Frustrated array of π junctions on the kagome bilayer: moment bootstrap

On the infinite kagome bilayer (one layer directly above the other), each site has a phase θ and an integer charge n = −i∂/∂θ. A site has 4 in-plane bonds and 1 interlayer bond. With θ_ij = θ_i − θ_j,
H = ½ Σ n_i² + (3/2) Σ_in-plane cos θ_ij + ¾ Σ_interlayer cos θ_ij.
Bound the ground-state energy per site, e.

Bounds and proved ranges are rounded outwards (lower ends down, upper ends up). Gaps come from the rounded bounds.

A first lower bound is an uncertainty relation. Let C + iS = −(3/2) Σ_in-plane exp i(θ − θ_j) − ¾ exp i(θ − θ_interlayer) around a site, so that C² + S² ≤ 729/16. For A = n − i(1/4)S, A†A ≥ 0 reads n² ≥ ¼C − (1/16)S². A site's energy is at least ½n² − ½C ≥ (1/32)C² − (3/8)C − 729/512, so e ≥ −2.549.

Trial states give the upper bounds −0.971 from a mean-field product with |⟨exp iθ⟩| = 0.86; −0.985 from a product of clusters of 3 sites.

The bootstrap works with the moments of a large periodic lattice's ground state, which stays a ground state when averaged over the space group, complex conjugation, the global phase and (θ, n) → (−θ, −n). Let 1 be a neighbour of site 0 across an in-plane bond and 2 be a neighbour across an interlayer bond, with a prime for another such neighbour, and average over the choices. Products are Weyl-ordered. Then
e = ½⟨n²⟩ + 3⟨cos(θ₀ − θ₁)⟩ + (3/8)⟨cos(θ₀ − θ₂)⟩.
Minimizing this under constraints that the ground state obeys gives a lower bound. For any operators O, the matrix ⟨O†O′⟩ is positive (positivity), and ⟨[H, O]⟩ = 0 (stationarity). As no O can lower the energy, the matrix G(O, O′) = ½⟨O†[H, O′] + O′†[H, O]⟩ is positive too (stability). For example,
⟨[H, n₀ exp i(θ₀ − θ₁)]⟩ = 3/4 + (9/4)⟨cos(θ₁ − θ₁′)⟩ + (3/8)⟨cos(θ₁ − θ₂)⟩ − ⟨n₀n₁ cos(θ₀ − θ₁)⟩ + ⟨n₀² cos(θ₀ − θ₁)⟩ − ¾⟨cos(2θ₀ − 2θ₁)⟩ − (9/4)⟨cos(2θ₀ − θ₁ − θ₁′)⟩ − (3/8)⟨cos(2θ₀ − θ₁ − θ₂)⟩ = 0
⟨[H, n₀ exp i(θ₀ − θ₂)]⟩ = 3/8 + 3⟨cos(θ₁ − θ₂)⟩ − ⟨n₀n₂ cos(θ₀ − θ₂)⟩ + ⟨n₀² cos(θ₀ − θ₂)⟩ − (3/8)⟨cos(2θ₀ − 2θ₂)⟩ − 3⟨cos(2θ₀ − θ₁ − θ₂)⟩ = 0
G(n, n) = −3⟨cos(θ₀ − θ₁)⟩ − (3/8)⟨cos(θ₀ − θ₂)⟩
G(exp(iθ), exp(iθ)) = 1/2
G(n exp(iθ), n exp(iθ)) = 1/8 + (3/2)⟨n²⟩ − 3⟨cos(θ₀ − θ₁)⟩ − (3/8)⟨cos(θ₀ − θ₂)⟩
G(exp(iθ), n exp(iθ)) = 1/4 + ⟨n²⟩

The first rung is positivity for the operators 1, n₀, and n_j and exp ±iθ_0j for the 5 neighbours j of site 0. Later rungs add stationarity and stability, which grow with the moments in use, and these groups of operators (not counting any that the first rung has):
phases (18 operators): exp iθ within two steps
far (48 operators): n and exp iθ_ij on bonds with an end within one step
two-step (44 operators): exp iθ_ik for two-step paths ijk that contain site 0
doubles (70 operators): exp 2iθ_ij on bonds at site 0, and exp ±i(θ_ji + θ_jk) for paths ijk that contain site 0
kicks (32 operators): exp iθ_i times 1, n_i, n_j or exp iθ_ij on the same bonds
currents (20 operators): n_i exp ±iθ_ij there
Each dual certificate is checked in interval arithmetic. Its residual is controlled by a priori bounds from ⟨n²⟩ ≤ 6.8, which holds because e is at most the energy of n = 0.

Each row keeps the earlier constraints. Where there was a choice, the first column shows the gap that each candidate would leave, and the best was taken. Gaps to −0.985 are relative to the best trial state's gain over the state n = 0, which is 0.985.
gap if added | added | moments | largest matrix | e ≥ | gap | seconds (other candidates excluded)
– | first rung | 17 | 17 | −1.293 | 31% | 0.01
phases 31%, far 29%, two-step 21%, doubles 17%, kicks 18%, currents 18%, stationarity 31%, stability 31% | doubles | 284 | 87 | −1.152 | 17% | 0.2
phases 17%, far 14%, two-step 13%, kicks 15%, currents 11%, stationarity 17%, stability 17% | currents | 325 | 107 | −1.098 | 11% | 0.3
phases 11%, far 9.6%, two-step 9.6%, kicks 11%, stationarity 11%, stability 11% | two-step | 599 | 151 | −1.080 | 9.6% | 1
phases 9.6%, far 8.9%, kicks 9.6%, stationarity 9.4%, stability 9.4% | far | 861 | 195 | −1.073 | 8.9% | 2
phases 8.9%, kicks 8.9%, stationarity 8.6%, stability 8.7% | stationarity | 861 | 195 | −1.070 | 8.6% | 2
phases 8.6%, kicks 8.6%, stability 8.2% | stability | 1573 | 195 | −1.066 | 8.2% | 8
phases 8.2%, kicks 8.2% | phases | 1573 | 195 | −1.066 | 8.2% | 7
– | kicks | 1600 | 195 | −1.066 | 8.2% | 7
The last rung has 108 stationarity equations. Its gap is 10% without currents, 9.6% without doubles, 9.0% without far, 8.7% without stationarity, 8.6% without stability, 8.6% without two-step and still 8.2% without phases or without kicks.

Some optimal moments of the first and last rungs follow. They are uncertified, and quantities at an optimum use their unrounded values. Extremizing a moment on the last rung, with the energy held below the best trial state's, proves a range for it. A dash marks a first-rung moment that isn't in e, or a range that wasn't calculated.
moment | first rung | last rung | proved range
⟨n²⟩ | 0.49 | 0.72 | 0.56 to 0.90
⟨cos(θ₀ − θ₁)⟩ | −0.420 | −0.382 | −0.392 to −0.340
⟨cos(θ₀ − θ₂)⟩ | −0.74 | −0.75 | −0.77 to −0.47
⟨n₀n₁⟩ | – | −0.106 | –
⟨cos(2θ₀ − 2θ₁)⟩ | – | −0.156 | –
At the last optimum, G(exp(iθ), n exp(iθ))² ≤ G(exp(iθ), exp(iθ)) G(n exp(iθ), n exp(iθ)) reads 0.971² ≤ 0.500 × 2.63. In all, −1.066 ≤ e ≤ −0.985. Fitted to the last rung's moments, the operator A ≈ n₀ + 0.6i Σ_in-plane sin θ_0j + 0.64i Σ_interlayer sin θ_0j + 0.084i Σ_in-plane sin 2θ_0j + 0.14i Σ_interlayer sin 2θ_0j has ⟨A†A⟩ = 0.016 before rounding, against 0.72 for its first term alone, so its square is a nearly tight constraint.

With doubles, currents, two-step, far and stationarity added, at other Josephson couplings:
factor | e ≥ | trial state's e | ⟨n²⟩
1/4 | −0.133 | −0.073 | 0.08 to 0.45
1/2 | −0.407 | −0.332 | 0.25 to 0.70
2 | −2.559 | −2.463 | 0.96 to 1.44
4 | −5.77 | −5.63 | 1.52 to 2.07